Bosons with three-body repulsion on the stacked honeycomb lattice at filling 1

Each site of the infinite stacked honeycomb lattice (honeycomb layers directly above one another) holds any number of bosons, n = b†b. A site has 3 in-plane bonds and 2 interlayer bonds.
H = −Σ_in-plane K_ij − ½ Σ_interlayer K_ij + Σ u_i, with K_ij = b_i†b_j + h.c. and u = −3n(n − 1) + (20/3)n(n − 1)(n − 2).
Bound e, the lowest energy per site at mean density ⟨n⟩ = 1.

Bounds and percentage ranges are rounded outwards (lower ends down, upper ends up), and the tail's coefficients down. Gaps and other percentages come from the printed numbers.

Anderson's bound writes H as a sum of overlapping cluster Hamiltonians h, each at least its lowest level. A chemical potential handles the density: replacing u by v = u + 4n shifts e by 4. Each h conserves N = Σ n, so small N can be diagonalized (levels at or near the minimum are rounded down, to certified floors). For the tail of large N, h is bounded by a sum of one-site floors, since ±K_ij ≤ n_i + n_j.
An in-plane bond has h = −K₁₂ + ¼(v₁ + v₂). On |1, 1⟩, |2, 0⟩ (symmetrized) it is [2, −2; −2, 1/2]. For N = 0…4 the lowest levels are 0, 0, −0.8861, −0.822, −0.246. For whole n the floor is (5/3)n³ − 5.75n² + (49/12)n ≥ 8n − 18.5 on each end, so h ≥ 8N − 37, which is at least 3 from N = 5 on.
An interlayer bond has 1/2 times the h of an in-plane bond.
So e ≥ −4 + 3/2 × (−0.8861) − 0.4431 ≥ −5.773.

For the star of bonds around a site, let h be 0.5u + 2.32n at the centre, plus the mean of 0.37u + 1.71n − 1.5K over its 3 in-plane neighbours, plus the mean of 0.13u + 0.55n − 0.5K over its 2 interlayer neighbours. For N = 0…9 the lowest levels are 0, 0.089, −0.139, −0.272, −0.405, −0.48, −0.5232, −0.516, −0.464, −0.332, and none is below −0.095 from there to N = 14. For whole n the floor is (10/3)n³ − 11.5n² + 8.4866n ≥ 3n − 8.3602 on the centre, (37/45)n³ − (851/300)n² + (469/225)n ≥ 3n − 6.6 on each of 3 tips and (13/30)n³ − 1.495n² + (163/150)n ≥ 3n − 7.495 on each of 2 tips, so h ≥ 3N − 43.1502, which is at least 1.8498 from N = 15 on. The stars add up to H with u replaced by u + 4.58n, so e ≥ −4.58 − 0.5232 ≥ −5.104.

Trial states bound e from above. The best Gutzwiller product of one-site states that was found has probabilities P(0), P(1), … ≈ 0.325, 0.359, 0.308, 0.008, <0.001, … with |⟨b⟩| = 0.90. From its unrounded amplitudes, on-site energy −1.6706 and hopping −3.2329 give e ≤ −4.903. Products of clusters of 2 sites, holding 1/3 of the in-plane bonds, give −4.919. Those of 4 sites, holding 1/2 of the in-plane bonds, give −4.928.

In the table, a cluster's bonds first have equal weights within a class, each with its share of its ends. Then each u, n and bond gets its own weight. The chemical potential is optimized for every entry. Sectors up to the listed N are certified one by one, on symmetric states, which hold the lowest level by Perron–Frobenius. Gaps from the reweighted bounds to −4.928 are relative to T = 3.25, the size of the hopping energy in the cluster product.
clusters | sites | N ≤ | states in the largest sector | e ≥ (equal) | e ≥ (reweighted) | gap | seconds
bonds | 2, 2 | 24 | 13 | −5.773 | −5.773 | 26% | 0.2
4-rings | 4 | 10 | 76 | −5.307 | −5.307 | 12% | 0.07
stars | 6 | 15 | 2130 | −5.104 | −5.104 | 5.4% | 1
two 4-rings on one bond | 6, 6 | 15 | 3936 | −5.179 | −5.131 | 6.2% | 2

For the stars, leaving the weights of n or of u unoptimized gives −5.104 or −5.104. With all weights free, also making equivalent sites agree on every P(n) up to n = 4 gives −5.103. At the reweighted optimum (−5.104) the 6-site cluster has N = 6, and P(n) ≈ 0.322, 0.364, 0.307, 0.007, <0.001, … on a site of degree 5, against 0.324, 0.360, 0.308, 0.008, <0.001, … in the cluster product. Thus −5.103 ≤ e ≤ −4.928, and the Gutzwiller bound is too high by 0.76% to 6.2% of T.

With the hopping scaled by s, using reweighted stars:
s | e ≥ | Gutzwiller e ≤ | its largest |⟨b⟩|
1/4 | −3.093 | −3.000 | 0.18
1/2 | −3.541 | −3.421 | 0.79
3/4 | −4.275 | −4.120 | 0.87
5/4 | −5.974 | −5.729 | 0.92
3/2 | −6.868 | −6.582 | 0.93
2 | −8.701 | −8.341 | 0.94
As e is concave in s, the true hopping energy at s = 1 is at least (−8.701 + 4.928)/1 = −3.773 and at most (−4.928 + 3.541)/0.5 = −2.774.